Rydberg blockade on a king's graph with vacancies (16 atoms), at detuning Δ = −1

16 atoms sit on a square grid of spacing 1 (dots are empty):
  .  1  2  3  .
  4  5  6  7  8
  .  .  .  .  9
 10  . 11 12 13
  . 14  . 15 16
A radius of 1.6 blockades 29 pairs. No such pair may be doubly excited. In units of half the Rabi frequency, H = −Σ σˣᵢ − Δk on the allowed configurations, where k counts excited atoms and Δ = −1. Bound the lowest energy E₀.

Bounds, including those on Hψ/ψ, ⟨k⟩ and the cliques' levels, are rounded outwards (lower ones down, upper ones up). Widths come from the printed bounds.

Keeping the blockade only inside the cliques {1,4,5}, {2,3,6,7}, {8,9}, {10,14}, {11}, {12,13,15,16} enlarges the space, which can only lower the energy. Each clique is then a superatom whose drive grows as √size, with lowest level −(−1 + √(1 + 4×4))/2 > −1.562, −(−1 + √(1 + 4×3))/2 > −1.303, −(−1 + √(1 + 4×2))/2 = −1 and −(−1 + √(1 + 4×1))/2 > −0.619, so E₀ ≥ −2×1.562 − 1.303 − 2×1 − 0.619 = −7.046.

Off-diagonal elements are ≤ 0, so E₀ ≥ min Hψ/ψ for any ψ > 0 (Barta). The N(k) configurations with k excitations leave at most F(k) atoms free to be excited. Take ψ = 0.46ᵏ. Then Hψ/ψ (last column) is lowest for an excited set that leaves the most free:
k | N | such a set | its free atoms | F | −k/0.46 + k − 0.46F ≥
0 | 1 | {} | {1…16} | 16 | −7.36
1 | 16 | {10} | {1…9,11,12,13,15,16} | 14 | −7.62
2 | 91 | {4,10} | {2,3,6,7,8,9,11,12,13,15,16} | 11 | −7.41
3 | 224 | {10,11,16} | {1…9} | 9 | −7.67
4 | 235 | {4,10,11,16} | {2,3,6,7,8,9} | 6 | −7.46
5 | 84 | {3,9,10,11,16} | {1,4,5} | 3 | −7.25
6 | 9 | {1,3,9,10,11,16} | {} | 0 | −7.05
So this ψ gives E₀ ≥ −7.67. From above, ψ = 0.4ᵏ weights the rows by N×0.16ᵏ ≈ 1, 2.56, 2.33, 0.918, 0.154, 0.00881, 0.000151. The unrounded weights give ⟨k⟩ ≥ 1.525, so E₀ ≤ −(−1 + 2/0.4)⟨k⟩ ≤ −6.10.

Now let ψ be any function of k. Barta gives E₀ ≥ −7.52 if every ratio r(k) = ψ(k+1)/ψ(k) has F(k)r(k) ≤ 7.52 + k − k/r(k−1). Rounding each down:
  r(0) = 7.52/16 → 0.47
  r(1) = (7.52 + 1 − 1/0.47)/14 → 0.456
  r(2) = (7.52 + 2 − 2/0.456)/11 → 0.466
  r(3) = (7.52 + 3 − 3/0.466)/9 → 0.453
  r(4) = (7.52 + 4 − 4/0.453)/6 → 0.448
  r(5) = (7.52 + 5 − 5/0.448)/3 → 0.453
and finally 7.52 + 6 − 6/0.453 ≈ 0.27 ≥ 0. This is a tridiagonal eigenproblem with squared off-diagonals (k+1)F(k) = 16, 28, 33, 36, 30, 18. Rayleigh's upper bound replaces F(k) by its mean (k+1)N(k+1)/N(k), giving 16, 2²×91/16 ≈ 22.8, 3²×224/91 ≈ 22.2, 4²×235/224 ≈ 16.8, 5²×84/235 ≈ 8.94, 6²×9/84 ≈ 3.86.

Or each excited atom brings its own factor:
atoms | neighbours | factor | true occupation ≈
10 | 10: {14} | 0.56 | 0.19
4 | 4: {1,5} | 0.51 | 0.16
14 | 14: {10,11} | 0.47 | 0.11
8 | 8: {3,7,9} | 0.49 | 0.12
11 | 11: {12,14,15} | 0.56 | 0.13
16 | 16: {12,13,15} | 0.4 | 0.13
1, 5 | 1: {2,4,5,6} | 0.39 | 0.08
3 | 3: {2,6,7,8} | 0.46 | 0.09
9 | 9: {7,8,12,13} | 0.49 | 0.10
13 | 13: {9,12,15,16} | 0.4 | 0.08
15 | 15: {11,12,13,16} | 0.34 | 0.07
2, 6 | 2: {1,3,5,6,7} | 0.36 | 0.07
7 | 7: {2,3,6,8,9} | 0.31 | 0.06
12 | 12: {9,11,13,15,16} | 0.34 | 0.05
Of the 660 configurations, none is worse than the first of these three:
  {1,7,16} excited, {10,11,14} free: 3 − 1/0.39 − 1/0.31 − 1/0.4 − 2×0.56 − 0.47 ≥ −6.880
  {1,7,13} excited, {10,11,14} free: 3 − 1/0.39 − 1/0.31 − 1/0.4 − 2×0.56 − 0.47 ≥ −6.880
  {2,4,9,16} excited, {10,11,14} free: 4 − 1/0.36 − 1/0.51 − 1/0.49 − 1/0.4 − 2×0.56 − 0.47 ≥ −6.870
So E₀ ≥ −6.880, against −7.67 with one factor.

Barta's and Rayleigh's bounds, each optimized separately, with parameters counted after symmetry and widths relative to the 6.1841 that driving provably gains:
  ψ(k), from the two tridiagonal eigenvalues (6 parameters): [−7.5133, −6.1066], 23%
  a factor per excited atom (14 parameters): [−6.8378, −6.1747], 11%
  × a function of k (19 parameters): [−6.6111, −6.1763], 7.0%
  × a factor per free atom (30 parameters, 0.2 s): [−6.2087, −6.1839], 0.40%
  × pair factors at distance 2 in the blockade graph (38 parameters, 0.2 s): [−6.2040, −6.1840], 0.32%
  eigenvector (all 660 configurations): [−6.1842, −6.1841]

Eigenvectors also give E₀ ≥ −5.8044 at Δ = −1.25 and −6.6025 at −0.75. By concavity in Δ, the ground state's ⟨k⟩ lies between 4(6.1841 − 5.8044) = 1.5188 and 4(6.6025 − 6.1841) = 1.6736.